Rydberg blockade on a king's graph with vacancies (10 atoms), at detuning Δ = 1.5

10 atoms sit on a square grid of spacing 1 (dots are empty):
  1  .  2  .
  3  .  4  5
  6  7  8  9
  .  . 10  .
A radius of 1.6 blockades 17 pairs: 1–3, 2–4, 2–5, 3–6, 3–7, 4–5, 4–7, 4–8, 4–9, 5–8, 5–9, 6–7, 7–8, 7–10, 8–9, 8–10, 9–10. No such pair may be doubly excited. In units of half the Rabi frequency, H = −Σ σˣᵢ − Δk on the allowed configurations, where k counts excited atoms and Δ = 1.5. Bound the lowest energy E₀.

Bounds, including those on Hψ/ψ, ⟨k⟩ and the cliques' levels, are rounded outwards (lower ones down, upper ones up). Widths come from the printed bounds.

Keeping the blockade only inside the cliques {1}, {2,4,5}, {3,6,7}, {8,9,10} enlarges the space, which can only lower the energy. Each clique is then a superatom whose drive grows as √size, with lowest level −(1.5 + √(2.25 + 4×3))/2 > −2.638 and −(1.5 + √(2.25 + 4×1))/2 = −2, so E₀ ≥ −3×2.638 − 2 = −9.914.

Off-diagonal elements are ≤ 0, so E₀ ≥ min Hψ/ψ for any ψ > 0 (Barta). The N(k) configurations with k excitations leave at most F(k) atoms free to be excited. Take ψ = 0.88ᵏ. Then Hψ/ψ (last column) is lowest for an excited set that leaves the most free:
k | N | such a set | its free atoms | F | −k/0.88 − 1.5k − 0.88F ≥
0 | 1 | {} | {1…10} | 10 | −8.8
1 | 10 | {1} | {2,4…10} | 8 | −9.68
2 | 28 | {1,6} | {2,4,5,8,9,10} | 6 | −10.56
3 | 25 | {1,2,6} | {8,9,10} | 3 | −10.55
4 | 6 | {1,2,6,8} | {} | 0 | −10.55
So this ψ gives E₀ ≥ −10.56. From above, ψ = 1.3ᵏ weights the rows by N×1.69ᵏ ≈ 1, 16.9, 80.0, 121, 48.9. The unrounded weights give ⟨k⟩ ≥ 2.746, so E₀ ≤ −(1.5 + 2/1.3)⟨k⟩ ≤ −8.34.

Now let ψ be any function of k. Barta gives E₀ ≥ −10.48 if every ratio r(k) = ψ(k+1)/ψ(k) has F(k)r(k) ≤ 10.48 − 1.5k − k/r(k−1). Rounding each down:
  r(0) = 10.48/10 → 1.048
  r(1) = (10.48 − 1.5 − 1/1.048)/8 → 1.003
  r(2) = (10.48 − 3 − 2/1.003)/6 → 0.914
  r(3) = (10.48 − 4.5 − 3/0.914)/3 → 0.899
and finally 10.48 − 6 − 4/0.899 ≈ 0.031 ≥ 0. This is a tridiagonal eigenproblem with squared off-diagonals (k+1)F(k) = 10, 16, 18, 12. Rayleigh's upper bound replaces F(k) by its mean (k+1)N(k+1)/N(k), giving 10, 2²×28/10 ≈ 11.2, 3²×25/28 ≈ 8.04, 4²×6/25 ≈ 3.84.

Or each excited atom brings its own factor:
atoms | neighbours | factor | true occupation ≈
1 | 1: {3} | 1.73 | 0.78
2 | 2: {4,5} | 1.14 | 0.52
6 | 6: {3,7} | 1.32 | 0.70
3 | 3: {1,6,7} | 0.35 | 0.01
10 | 10: {7,8,9} | 1.05 | 0.40
5 | 5: {2,4,8,9} | 0.74 | 0.10
9 | 9: {4,5,8,10} | 0.9 | 0.18
4 | 4: {2,5,7,8,9} | 0.74 | 0.09
7 | 7: {3,4,6,8,10} | 0.94 | 0.05
8 | 8: {4,5,7,9,10} | 0.71 | 0.11
Of the 70 configurations, none is worse than the first of these three:
  {3,5,10} excited, none free: −4.5 − 1/0.35 − 1/0.74 − 1/1.05 ≥ −9.661
  {3,4,10} excited, none free: −4.5 − 1/0.35 − 1/0.74 − 1/1.05 ≥ −9.661
  {2,3,8} excited, none free: −4.5 − 1/1.14 − 1/0.35 − 1/0.71 ≥ −9.643
So E₀ ≥ −9.661, against −10.56 with one factor.

Barta's and Rayleigh's bounds, each optimized separately, with parameters counted after symmetry and widths relative to the 2.9675 that driving provably gains below −6:
  ψ(k), from the two tridiagonal eigenvalues (4 parameters): [−10.4713, −8.4142], 69%
  a factor per excited atom (10 parameters): [−9.6294, −8.9137], 24%
  × a function of k (13 parameters): [−9.4375, −8.9176], 18%
  × a factor per free atom (20 parameters): [−9.1239, −8.9622], 5.4%
  × pair factors at distance 2 in the blockade graph (30 parameters): [−9.1074, −8.9628], 4.9%
  eigenvector (all 70 configurations): [−8.9676, −8.9675]

Eigenvectors also give E₀ ≥ −8.2508 at Δ = 1.25 and −9.7223 at 1.75. By concavity in Δ, the ground state's ⟨k⟩ lies between 4(8.9675 − 8.2508) = 2.8668 and 4(9.7223 − 8.9675) = 3.0192.